The C1–C2 π bond order in chlorobenzene from energy bounds alone

Chlorobenzene, C₆H₅Cl, is the planar ring C(Cl)–CH–CH–CH–CH–CH, numbered 1 to 6 in that order, with Cl7 on C1. The ring atoms lie on a circle in the yz plane, with z pointing from its centre to C1 and numbers increasing from +z towards +y, and outside bonds are radial. Its bonds, and their symmetric copies, are C1–C2 = 1.40, C2–C3 = 1.40, C3–C4 = 1.40, C1–Cl7 = 1.75 and C–H = 1.09 Å. Ĥ is the Coulomb Hamiltonian of 8 π electrons (50 more are frozen) in 7 orbitals: π₁² π₂² π₃² π₄² of Hartree–Fock (RHF) in cc-pVDZ, and the 3 virtual π combinations closest to the STO-3G space. Its rounded integrals define a finite-basis problem, not the continuum one. Energies are in mEh, with totals counted from E(RHF) = −689.641 Eh. The Fock levels are π₁ −540 (26% each on C1 and Cl7), π₂ −467 (58% on Cl7), π₃ −349, π₄ −335 (29% on C4), π₅ 219, π₆ 224 and π₇ 445. Percentages are uncertified weights of orbitals on atoms and, below, of vectors in excitations i → a of the RHF determinant (only the largest are listed).

ψ is the lowest of 260 ¹A₁ states (in C₂v), and A is the C1–C2 π bond order, ½(u†v + v†u) summed over spin, for their atomic p_x orbitals u and v, averaged over its C₂v images. Operators are projected on these states. Atomic orbitals are the valence STO-3G functions, projected on the active orbitals and Löwdin-orthogonalized. Enclose ⟨A⟩ in ψ from the concavity of the lowest energy of Ĥ + λA, using a sharp floor under the second level and these trial states, found anew at each λ in fixed orbitals: Ritz vectors in the Hartree–Fock determinant's Krylov spaces. Bounds are rounded outwards. Widths are taken from the printed bounds; other table entries, intermediate steps and diagnostics use unrounded values.

As exceptions, the worked example's bounds on ⟨A⟩, its δ, each λ* and ratios quoted in the text come from the printed numbers. The Ritz bound U is rounded up, and Temple's L down.

Shell by shell, RHF gives 2×0.1845 (π₁) − 2×0.0081 (π₂) + 2×0.1506 (π₄) ≈ 0.654. A's spectrum lies between A₋ = −0.71 and A₊ = 0.71. With ψ as a trial state, the lowest ¹A₁ level of Ĥ + λ(A − 0.65) obeys E₀(λ) ≤ E₀(0) + λ(⟨A⟩ − 0.65). So ⟨A⟩ is enclosed by a Ritz bound U ≥ E₀(0) and Temple's L = E − σ²/(β − E) ≤ E₀(±λ), where E and σ are a trial state's mean energy and spread. β is the second level (at λ = 0, 18% π₂ → π₅) rounded down, and is proved by an untimed Cholesky factorization after lifting the lowest state. λ is in mEh.

Krylov 4 (4 functions) has U = −66.90. At λ = 100, L = −71.078 − 23.512²/(262 + 71.078) ≈ −72.74, so ⟨A⟩ ≥ 0.65 + (−72.74 + 66.90)/100 ≈ 0.591. At λ = −100, L = −64.395 − 20.639²/(327 + 64.395) ≈ −65.49, so ⟨A⟩ ≤ 0.65 + (−66.90 + 65.49)/100 ≈ 0.636.
λ | E | σ | β | L | ⟨A⟩
−500 | −64.36 | 25.1 | 335 | −65.94 | ≤ 0.649
−200 | −63.13 | 21.2 | 333 | −64.26 | ≤ 0.637
−100 | −64.39 | 20.6 | 327 | −65.49 | ≤ 0.636
−50 | −65.47 | 20.7 | 320 | −66.59 | ≤ 0.644
−20 | −66.29 | 20.9 | 314 | −67.45 | ≤ 0.678
0 | −66.91 | 21.2 | 306 | −68.11 | –
20 | −67.59 | 21.5 | 297 | −68.86 | ≥ 0.552
50 | −68.75 | 22.1 | 284 | −70.13 | ≥ 0.585
100 | −71.08 | 23.5 | 262 | −72.74 | ≥ 0.591
200 | −77.58 | 28.6 | 214 | −80.38 | ≥ 0.582
500 | −127.27 | 75.4 | 56 | −158.32 | ≥ 0.467

Summed over excited states, the uncertified curvature −E₀″(0) is χ = 2×0.100²/374 (18% π₂ → π₅) + 2×0.0873²/542 (32% π₃ π₄ → π₅ π₆) + 2×0.0679²/745 (30% π₂ π₄ → π₅²) + 2×0.0936²/766 (22% π₃ π₄ → π₅ π₆) + … ≈ 0.000174. If the uncertainty δ = U − L(0) = 1.21 and χ stayed constant, ±λ would give a width of 2δ/λ + χλ, which is least, 0.041, at λ* = √(2.42/0.000174) ≈ 120. Of the actual 0.045, rounding aside, about 45% comes from the errors of L, 40% from curvature and the rest from the error of U. Upper bounds E cannot replace L: doing so at λ = ±5 would claim [0.61702, 0.61784], and miss the true 0.61684.

For each trial space, trying round λ in a range set by λ*, the excitation gap and A's spread, and with the width in units of 0.0371, the distance from RHF's 0.6539 to the uncertified true 0.6168:
trial | dimension | ms each | δ | λ* | best λ tried | lower | upper | width
RHF | 1 | <0.1 | 170 | 1400 | 200, −1000 | −0.6 | A₊ | 35
Krylov 2 | 2 | 0.5 | 25 | 540 | 200, −500 | 0.41 | 0.70 | 7.8
Krylov 4 | 4 | 0.9 | 1.2 | 120 | ±100 | 0.591 | 0.636 | 1.2
Krylov 6 | 6 | 1 | 0.015 | 13 | ±10 | 0.6143 | 0.6192 | 0.13
Krylov 8 | 8 | 1 | 0.00094 | 3.3 | ±5 | 0.6162 | 0.6175 | 0.035

From Krylov 4 to Krylov 8, δ shrinks 1300-fold and the width 35-fold. The RHF value, 0.65389, is first excluded by Krylov 4, and Krylov 8 proves that correlation in this space lowers ⟨A⟩ by 0.0363 to 0.0377. Of the uncertified shift, −0.0371, changes of occupation (chiefly π₃ −0.078, π₄ −0.071, π₅ +0.080, π₆ +0.079 and π₇ +0.033) supply −0.0340. The other −0.0031 is off-diagonal, A_pq times the density matrix, with its largest terms from π₁–π₄ (2×0.168×(−0.0121) ≈ −0.0041), π₂–π₄ (2×0.0378×0.0189 ≈ 0.0014) and π₁–π₂ (2×0.0360×(−0.0133) ≈ −0.00096).